A hexagon in the magnetic field B = 1.5

The vertices are (0, 0), (4, 0), (5, 1), (5, 3), (4, 4) and (2, 3). Bound the lowest eigenvalue λ₁ of the continuum (−i∇ − A)², with curl A = B and hard walls.

Bounds, including that on |A|, are rounded outwards (lower ones down, upper ones up). Percentages come from the printed bounds.

The flux is 1.5×13/2π = 3.10 quanta. Take A = B(0.1x − 0.5y + 0.4, 0.5x − 0.1y − 1.2).

corner | A/B | squared
(0, 0) | (0.4, −1.2) | 1.6
(4, 0) | (0.8, 0.8) | 1.28
(5, 1) | (0.4, 1.2) | 1.6
(5, 3) | (−0.6, 1) | 1.36
(4, 4) | (−1.2, 0.4) | 1.6
(2, 3) | (−0.9, −0.5) | 1.06

So |A| ≤ 1.27B, and by the triangle inequality no √λₙ moves faster than 1.27 per unit of B. If the bound so carried for level n exceeds Ritz value n − 1, Lehmann–Goerisch restores tight lower bounds below n. Each step thus spends at least one level. At B = 0, where Lehmann–Goerisch starts the chain from Liu's bound on a higher level, 1.5887 ≤ λ₁ ≤ 1.5888. Each row carries one bound to the next field, checks it against the Ritz value below it, and encloses λ₁ there.

at the old B | new B | carried bound | Ritz | λ₁
λ₂₀ ≥ 23.83 | 0.04 | (√23.83 − 0.0508)² ≥ 23.33 | λ₁₉ ≤ 22.94 | 1.589 to 1.590
λ₁₉ ≥ 22.76 | 0.05 | (√22.76 − 0.0127)² ≥ 22.63 | λ₁₈ ≤ 22.39 | 1.589 to 1.590
λ₁₈ ≥ 22.21 | 0.15 | (√22.21 − 0.127)² ≥ 21.02 | λ₁₇ ≤ 20.77 | 1.593 to 1.594
λ₁₇ ≥ 20.59 | 0.19 | (√20.59 − 0.0508)² ≥ 20.13 | λ₁₆ ≤ 19.93 | 1.595 to 1.596
λ₁₆ ≥ 19.75 | 0.27 | (√19.75 − 0.1016)² ≥ 18.85 | λ₁₅ ≤ 18.73 | 1.603 to 1.604
λ₁₅ ≥ 18.57 | 0.38 | (√18.57 − 0.1397)² ≥ 17.38 | λ₁₄ ≤ 17.21 | 1.617 to 1.618
λ₁₄ ≥ 17.11 | 0.44 | (√17.11 − 0.0762)² ≥ 16.48 | λ₁₃ ≤ 16.38 | 1.626 to 1.628
λ₁₃ ≥ 16.27 | 0.53 | (√16.27 − 0.1143)² ≥ 15.36 | λ₁₂ ≤ 15.26 | 1.644 to 1.645
λ₁₂ ≥ 15.13 | 0.59 | (√15.13 − 0.0762)² ≥ 14.54 | λ₁₁ ≤ 14.45 | 1.657 to 1.658
λ₁₁ ≥ 14.38 | 0.77 | (√14.38 − 0.2286)² ≥ 12.69 | λ₁₀ ≤ 12.64 | 1.705 to 1.706
λ₉ ≥ 12.31 | 0.99 | (√12.31 − 0.2794)² ≥ 10.42 | λ₈ ≤ 10.31 | 1.779 to 1.780
λ₈ ≥ 10.27 | 1.07 | (√10.27 − 0.1016)² ≥ 9.629 | λ₇ ≤ 9.525 | 1.810 to 1.812
λ₇ ≥ 9.508 | 1.17 | (√9.508 − 0.127)² ≥ 8.740 | λ₆ ≤ 8.680 | 1.853 to 1.854
λ₆ ≥ 8.640 | 1.43 | (√8.640 − 0.3302)² ≥ 6.807 | λ₅ ≤ 6.725 | 1.979 to 1.980
λ₅ ≥ 6.715 | 1.5 | (√6.715 − 0.0889)² ≥ 6.262 | λ₄ ≤ 6.199 | 2.01670 to 2.01676

After 15 steps with 561 quintic functions (3.6 s), 2.01670 ≤ λ₁ ≤ 2.01676, a width of 0.014% of the magnetic shift, which is about 2.01676 − 1.5887 = 0.42806. Also 3.086 ≤ λ₂ ≤ 3.087 and 4.602 ≤ λ₃ ≤ 4.604. The Landau bound λ₁ ≥ B reaches 74% of λ₁, and the diamagnetic bound, which is the field-free 1.5887, reaches 79%. Uncertified, the field-free state has the position covariance C ≈ [0.463, 0.098; 0.098, 0.398], so its shift B² det C/tr C ≈ 0.456 in the best linear gauge is 1.07 times the true one.